Thermal correlation of the spin-½ transverse-field Ising ferromagnet on the edge-decorated honeycomb lattice at T = 5

The infinite edge-decorated honeycomb lattice has sites A to E in each cell (x,y). The bonds are A–B, A–C, A–E(0,−1), B–D(−1,0), C–D, D–E and their translates, where a bare letter means cell 0. Each site has Pauli matrices X, Y, Z, and H is the sum of −XᵢXⱼ over bonds and −4 Zᵢ over sites. Bound ⟨X₁X₂⟩, where spin 1 is on A and spin 2 is on B, in any equilibrium state at temperature T = 5 that has all of H's symmetries.

Bounds are rounded outwards (lower ones down, upper ones up), unless marked "about". Gaps come from the printed numbers.

In equilibrium no local operator a can lower the free energy, which gives the energy–entropy balance ⟨a†[H,a]⟩/T ≥ ⟨a†a⟩ ln(⟨a†a⟩/⟨aa†⟩). The right side is convex, and so at least its tangent (1 + t)⟨a†a⟩ − c⟨aa†⟩ whenever c ≥ eᵗ.

Number the nearby sites 3 = C, 4 = E(0,−1), 5 = D(−1,0). Then [H, X₁] = −8iY₁ and [H, Z₁] = 2iY₁X₂ + 2iY₁X₃ + 2iY₁X₄, and so on. Symmetry, with complex conjugation, reduces the averages needed below to m₁ = ⟨X₁X₂⟩, m₂ = ⟨Y₁Y₂⟩, m₃ = ⟨X₁Z₂X₅⟩, m₄ = ⟨Z₁X₂X₃⟩, m₅ = ⟨Z₁Z₂⟩, m₆ = ⟨X₁X₅⟩, m₇ = ⟨X₂X₃⟩, m₈ = ⟨Z₂⟩, m₉ = ⟨Z₁⟩, m₁₀ = ⟨X₁X₂Z₅⟩ and m₁₁ = ⟨X₁X₂Z₃⟩. Each inequality is scaled to whole numbers.

For a lower bound:
a = Z₁ has ⟨a†a⟩ = 1, ⟨aa†⟩ = 1 and ⟨a†[H,a]⟩ = 6m₁, and with t = 0, c = 1 gives m₁ ≥ 0.
So m₁ ≥ 0.

For an upper bound:
a = Z₂ + X₁X₂ + Y₁Y₂ + Z₁ has ⟨a†a⟩ = 4, ⟨aa†⟩ = 4 and ⟨a†[H,a]⟩ = 16m₁ − 4m₂ − 4m₃ − 8m₄, and with t = 0, c = 1 gives 4m₁ − m₂ − m₃ − 2m₄ ≥ 0.
a = Z₂ + iX₁Y₂ − iY₁X₂ − Z₁ has ⟨a†a⟩ = 4 + 4m₁ + 4m₂ − 4m₅, ⟨aa†⟩ = 4 − 4m₁ − 4m₂ − 4m₅ and ⟨a†[H,a]⟩ = 8 + 20m₁ + 8m₂ − 8m₅ + 4m₆ + 8m₇, and with t = 1, c = 11/4 gives 23 − 75m₁ − 87m₂ − 23m₅ + 4m₆ + 8m₇ ≥ 0.
a = X₂ − iY₂ − Z₁X₂ + iZ₁Y₂ has ⟨a†a⟩ = 4 − 4m₅ + 4m₈ − 4m₉, ⟨aa†⟩ = 4 + 4m₅ − 4m₈ − 4m₉ and ⟨a†[H,a]⟩ = 32 + 16m₁ + 4m₂ − 32m₅ + 32m₈ − 32m₉ − 4m₁₀ + 8m₁₁, and with t = 2, c = 15/2 gives 61 + 8m₁ + 2m₂ + 89m₅ − 89m₈ − 61m₉ − 2m₁₀ + 4m₁₁ ≥ 0.
Stationarity, ⟨[H, Y₁X₂]⟩ = 0, gives −4m₁ + 4m₂ + 2m₄ + m₉ = 0.
Stationarity, ⟨[H, X₁Y₂]⟩ = 0, gives −4m₁ + 4m₂ + m₃ + m₈ = 0.
Added with weights 59, 6, 1, 59, 86, these make 199 − 786m₁ + m₂ + 27m₃ − 49m₅ + 24m₆ + 48m₇ − 3m₈ − 2m₉ − 2m₁₀ + 4m₁₁ ≥ 0. As no m exceeds 1 in size, m₁ ≤ 359/786, about 0.457.

Imposing this for every a on k connected sites, at 12 equally spaced t up to ±2.2, with stationarity and positive density matrices on k + 1 sites, is a semidefinite program. Gaps are relative to the last interval's midpoint, 0.146.
k | shapes of k sites | unknown averages | m₁ ≥ | m₁ ≤ | gap | time
1 | 2 | 5 | −0.009 | 0.884 | 612% | 0.1 s
2 | 1 | 21 | 0.087 | 0.224 | 94% | 0.2 s
3 | 2 | 71 | 0.122 | 0.170 | 33% | 2 s

At k = 3, the range is [−0.661, 0.661] without the balance inequalities, [0.115, 0.254] with only the negative t, [0.098, 0.176] with only the positive t, and [0.118, 0.171] with four t up to ±1.8. Leaving out stationarity gives [0.085, 0.220]. At other temperatures, with the t spaced to suit, it is [0.046, 0.051] at T = 20, [0.084, 0.100] at T = 10, [0.126, 0.201] at T = 5/2 and [0.116, 0.174] at T = 5/4.